Moment hierarchy for the spin-1/2 Heisenberg model on the honeycomb lattice with third-neighbour bonds, J = (1, 0.4)

Spins 1/2 sit on the infinite honeycomb lattice with third-neighbour bonds. Its 2D cell has two sites (A1, A2), and A2(−1,0) is A2 shifted by (−1,0) cells. Each cell's six bonds form two symmetry classes:
class 1, J₁ = 1: A1–A2, A1–A2(−1,0), A1–A2(0,−1) (first neighbours, making a connected net)
class 2, J₂ = 0.4: A1–A2(1,−1), A1–A2(−1,1), A1–A2(−1,−1) (third neighbours, making separate nets)
H = Σ J Sᵢ·Sⱼ counts each bond once, with ħ = 1. Bound the ground-state energy per site, e.

Bounds and proved ranges are rounded outwards (lower ends down, upper ends up), and a tiny safety margin can shift even round values. Gaps and percentages come from the printed numbers.

Let c₁, c₂ be the means of ⟨S·S⟩ over each class. Then e = 1.5 c₁ + 0.6 c₂. Squares give a first bound. Their four-spin terms cancel by S×S = iS, and an unbonded pair is given its extreme S·S.
Let S be A1's spin, and L₁ the sum over A2, A2(−1,0), A2(0,−1) and L₂ the sum over A2(1,−1), A2(−1,1), A2(−1,−1). For U = −2.89 S − 0.5 L₁ − 0.18 L₂ + iS×(L₁ + 0.35 L₂) and V = 1.45 + S·(L₁ + 0.35 L₂),
  0 ≤ U†·U + V² = 8.366575 + 9.57 S·L₁ + 3.8299 S·L₂ + L₁² + 0.705 L₁·L₂ + 0.124275 L₂².
On average S·L₁ = 3c₁, S·L₂ = 3c₂, L₁² ≤ 3.75, L₁·L₂ ≤ 2.25 and L₂² ≤ 3.75, so 28.71 c₁ + 11.4897 c₂ ≥ −2267017/160000.
Multiplying by 0.05225 gives e ≥ −0.74033 + R, with the remainder R = −0.0001 c₁ − 0.00034 c₂ (rounded away from zero). Since c₁ ≤ 1/4 and c₂ ≤ 1/4, R ≥ −0.00011. So e ≥ −0.7405.

Any state bounds e from above. These repeat a unit along the given cell vectors, perhaps with commuting or disjoint gates on top, so that interval arithmetic can evaluate them on the infinite lattice.
optimized unit | repeated by | e ≤
two unentangled spins | (1,0) (0,1) | −0.525 + 10⁻⁶
two spins with 6 commuting gates exp(−iθSᶻSᶻ), one a bond, in local axes | (1,0) (0,1) | −0.6415
one 16-site cluster | (3,−2) (1,2) | −0.6271
one 16-site cluster joined by three 4-site gates | (3,−2) (1,2) | −0.6537

The matrix ⟨P†Q⟩ over any list of operators is positive semidefinite in every state. A ground state averaged over symmetries keeps its energy, so entries can be equated under translations and 12 point operations, and many vanish or coincide by spin symmetries and time reversal. Optimizing over the remaining entries, or moments, is a semidefinite program, whose dual certificate is verified in interval arithmetic. The list is centred on A1, with 1 included, and reach is the sum of an operator's sites' distances from the centre, in bonds. For example, with A1, A2, A2(1,−1) as sites 0 to 2, the matrix's real part, summed over components, includes
P \ Q | S₀ | S₁ | S₂ | iS₀×S₁ | iS₀×S₂
S₀ | 3/4 | c₁ | c₂ | −c₁ | −c₂
S₁ | c₁ | 3/4 | ⟨S₁·S₂⟩ | c₁ | 0
S₂ | c₂ | ⟨S₁·S₂⟩ | 3/4 | 0 | c₂
iS₀×S₁ | −c₁ | c₁ | 0 | 3/8 − (1/2)c₁ | (1/2)⟨S₁·S₂⟩
iS₀×S₂ | −c₂ | 0 | c₂ | (1/2)⟨S₁·S₂⟩ | 3/8 − (1/2)c₂

rung | operators added (how many) | moments | e ≥ | relative gap to −0.6537 | uncertified c₁, c₂ | seconds
1 | Sᵢ to reach 1 (7) | 5 | −1.5751 | 141% | −0.75, −0.75 | <0.1
2 | Sᵢ to reach 3 (55) | 33 | −1.5751 | 141% | −0.75, −0.75 | <0.1
3 | Sᵢ·Sⱼ on bonds to reach 5 (114) | 168 | −1.0012 | 53% | −0.48, −0.47 | 0.2
4 | Sᵢ×Sⱼ on bonds to reach 5 (114) | 432 | −0.6966 | 6.6% | −0.37, −0.25 | 0.6
5 | rank-2 SᵢSⱼ on bonds to reach 5 (114) | 432 | −0.6966 | 6.6% | −0.37, −0.25 | 0.8
6 | products of spins two steps apart to reach 2 (99) | 1232 | −0.6856 | 4.9% | −0.36, −0.23 | 2
7 | three-spin products to reach 2 (60) | 1310 | −0.6843 | 4.7% | −0.36, −0.24 | 3
8 | Sᵢ·Sⱼ on bonds to reach 9 (366); Sᵢ×Sⱼ on bonds to reach 7 (216); rank-2 SᵢSⱼ on bonds to reach 7 (216); three-spin products to reach 4 (252) | 3933 | −0.6798 | 4.0% | −0.36, −0.24 | 43
Rank 2 is the symmetric traceless part of the tensor product, and pairs two steps apart get all three products. Three-spin products live on connected triples, as Sᵢ(Sⱼ·Sₖ) and Sᵢ·(Sⱼ×Sₖ). The levels of a three-arm star require 3c₁ ≥ −1.25, but rungs 1, 2 and 3 have −2.25, −2.25 and −1.44. Rung 4 has −1.11.

Starting from rung 7's −0.6843, each group of operators is either dropped or extended by one shell, and the extensions' gains were used to choose rung 8:
operators | e ≥ if dropped | next reach (how many) | moments | e ≥ if extended
Sᵢ | −0.6984 | 4 (97) | 1653 | −0.6833
Sᵢ·Sⱼ on bonds | −0.6845 | 7 (216) | 1650 | −0.6843
Sᵢ×Sⱼ on bonds | −0.6940 | 7 (216) | 1986 | −0.6822
rank-2 SᵢSⱼ on bonds | −0.6843 | 7 (216) | 2326 | −0.6843
products of spins two steps apart | −0.6885 | not run | – | –
three-spin products | −0.6856 | 3 (180) | 1513 | −0.6822
Dropping Sᵢ costs most, 0.0141 or 46% of that rung's gap. Adding Sᵢ·Sⱼ on bonds gained 0.5739 at first, but only 0.0002 of that is lost by dropping them now.

Rung 8 raises the −0.7405 worked out above to −0.6798, with a separate certificate that isn't printed. So −0.6798 ≤ e ≤ −0.6537, which is 0.1287 to 0.1548 below the unentangled state's −0.525. Quantum Monte Carlo on 968 sites at temperature 1/40 gives an uncertified −0.6664 ± 0.0002, 51% of the way from the lower bound to the upper. Minimizing and maximizing a mean under rung 7 and e ≤ −0.6537 bounds it too.
symmetry-averaged mean | rung 8, uncertified | best trial state | proved range
c₁ | −0.358 | −0.348 | −0.376 to −0.311
c₂ | −0.238 | −0.221 | −0.311 to −0.150
S·S on A1–A1(1,0) (2 steps) | 0.213 | not run | 0.159 to 0.243
S·S on A1–A1(1,1) (2 steps) | 0.179 | not run | 0.076 to 0.235
S·S on A1–A2(1,0) (3 steps) | −0.187 | not run | −0.264 to −0.084
S·S on A1–A2(2,−1) (3 steps) | −0.174 | not run | −0.267 to −0.029
S·S on A1–A1(2,1) (4 steps) | 0.170 | not run | not run

At other values of J₂, rung 7 and a state with commuting gates, its repeating unit and angles chosen afresh for each row, give these bounds, beside the rung's uncertified means:
J₂ | e ≥ | e ≤ | relative gap | c₁ | c₂ | S·S on A1–A1(1,0)
−0.2 | −0.5240 | −0.4752 | 10% | −0.37 | −0.10 | 0.14
0 | −0.5634 | −0.5191 | 8.5% | −0.38 | −0.16 | 0.18
0.2 | −0.6179 | −0.5750 | 7.5% | −0.37 | −0.20 | 0.20
0.6 | −0.7605 | −0.7166 | 6.1% | −0.35 | −0.27 | 0.22
0.8 | −0.8443 | −0.7983 | 5.8% | −0.33 | −0.29 | 0.22
1.2 | −1.0276 | −0.9749 | 5.4% | −0.30 | −0.32 | 0.22